Proving the ground-state spin of a seven-site cluster with nine bonds as the repulsion varies

The seven sites have one orbital each, and the nine bonds are 1–2–3–4–5, 1–5, 2–4, 2–5, 2–6 and 2–7. The Hamiltonian is H = −t Σ hᵢⱼ + U Σ nᵢ↑nᵢ↓, where hᵢⱼ = Σσ (c†ᵢσ cⱼσ + h.c.) hops along a bond. Here t = −1, so energies are in units of |t|.

E(S) is the finite model's lowest energy with six electrons and total spin S. Which spin is lowest at each point of 1 ≤ U ≤ 16?

Lower bounds are rounded down, intervals where the spin is proved are rounded inwards, and those that contain a crossing outwards. Percentages come from the printed intervals.

The one-electron levels are −2.108, −1.618, −0.573, 0, 0.525, 0.618 and 3.155, so six free electrons close a shell below a gap of 0.573. Values on a grid prove nothing in between, but each E is a minimum of functions linear in U, and so is concave. It therefore lies above the chord through any two lower bounds, between their points, and below the straight line ⟨H(U)⟩ of any one trial state, whose slope is that state's number of doubly occupied sites. The lower bounds below come from verified Cholesky factorizations (the numbers of multiplets are 490 for S = 0 and 588 for S = 1; 2.1 s in all), and the lines from the lowest state at each point, rounded upwards.

U | E(0) ≥ | line above E(0) | E(1) ≥ | line above E(1) | other spins ≥
1 | −7.2339 | −8.4573 + 1.2235U | −7.0022 | −7.9274 + 0.9254U | −5.2246
2 | −6.1462 | −8.0549 + 0.9544U | −6.1736 | −7.64 + 0.7333U | −4.7303
3 | −5.4610 | −7.1333 + 0.5575U | −5.5297 | −7.2073 + 0.5593U | −4.3718
4 | −4.9822 | −6.612 + 0.4075U | −5.0440 | −6.717 + 0.4183U | −4.1107
6 | −4.3722 | −5.7207 + 0.2248U | −4.4081 | −5.8319 + 0.2374U | −3.7878
8 | −4.0210 | −5.113 + 0.1366U | −4.0363 | −5.1929 + 0.1446U | −3.6128
9 | −3.8984 | −4.8891 + 0.1101U | −3.9067 | −4.9523 + 0.1162U | −3.5547
10 | −3.7986 | −4.7033 + 0.0905U | −3.8016 | −4.7515 + 0.0951U | −3.5091
12 | −3.6649 | −4.2439 + 0.0483U | −3.6426 | −4.438 + 0.0663U | −3.4423
16 | −3.5170 | −3.9699 + 0.0284U | −3.4663 | −3.7968 + 0.0207U | −3.3629

The lines above E(0) from U = 12 and 16 meet at U ≈ 13.769, at a height of −3.5789. The nearest rival chord, under E(1), is at −3.5646 there and clears both ends too, so S = 0 on that whole interval. Between U = 12 and 10, the chord under E(1) minus the line −4.2439 + 0.0483U above E(0) goes from 0.0217 to −0.0407, which gives S = 0 from 12 down to 11.31. Between U = 6 and 8, the chord under E(0) minus the line −5.8319 + 0.2374U above E(1) goes from 0.0353 to −0.0883, which gives S = 1 from 6 up to 6.57. The points were chosen one at a time, each near the middle of a long stretch that was still open. Using every interval's chords and the lines from its two ends, they decide this much:

point added | proved | share of the range left open
1 and 16 | S = 0 on (1, 1.23) and (15.77, 16) | 97%
8 | S = 0 on (1, 1.28) and (14.86, 16); S = 1 on (7.96, 8.18) | 89%
12 | S = 0 on (1, 1.28) and (11.57, 16); S = 1 on (7.96, 8.27) | 67%
4 | S = 0 on (1, 1.4) and (11.57, 16); S = 1 on (3.82, 4.34) and (7.85, 8.27) | 62%
6 | S = 0 on (1, 1.4) and (11.57, 16); S = 1 on (3.82, 4.54), (5.48, 6.57) and (7.52, 8.27) | 51%
10 | S = 0 on (1, 1.4) and (11.31, 16); S = 1 on (3.82, 4.54), (5.48, 6.57), (7.52, 8.45) and (9.89, 10.06) | 47%
3 | S = 0 on (1, 1.47) and (11.31, 16); S = 1 on (2.8, 4.54), (5.48, 6.57), (7.52, 8.45) and (9.89, 10.06) | 39%
9 | S = 0 on (1, 1.47) and (11.31, 16); S = 1 on (2.8, 4.54), (5.48, 6.57), (7.52, 9.49) and (9.6, 10.06) | 31%
2 | S = 0 on (1, 1.78) and (11.31, 16); S = 1 on (1.93, 4.54), (5.48, 6.57), (7.52, 9.49) and (9.6, 10.06) | 23%

The singlet and the triplet cross somewhere in 1.78 ≤ U ≤ 1.93. At U = 2 their lines' slopes are 0.9544 and 0.7333, so raising U favours the triplet. The triplet and the singlet cross somewhere in 10.06 ≤ U ≤ 11.31. At U = 10 their lines' slopes are 0.0951 and 0.0905, so raising U favours the singlet.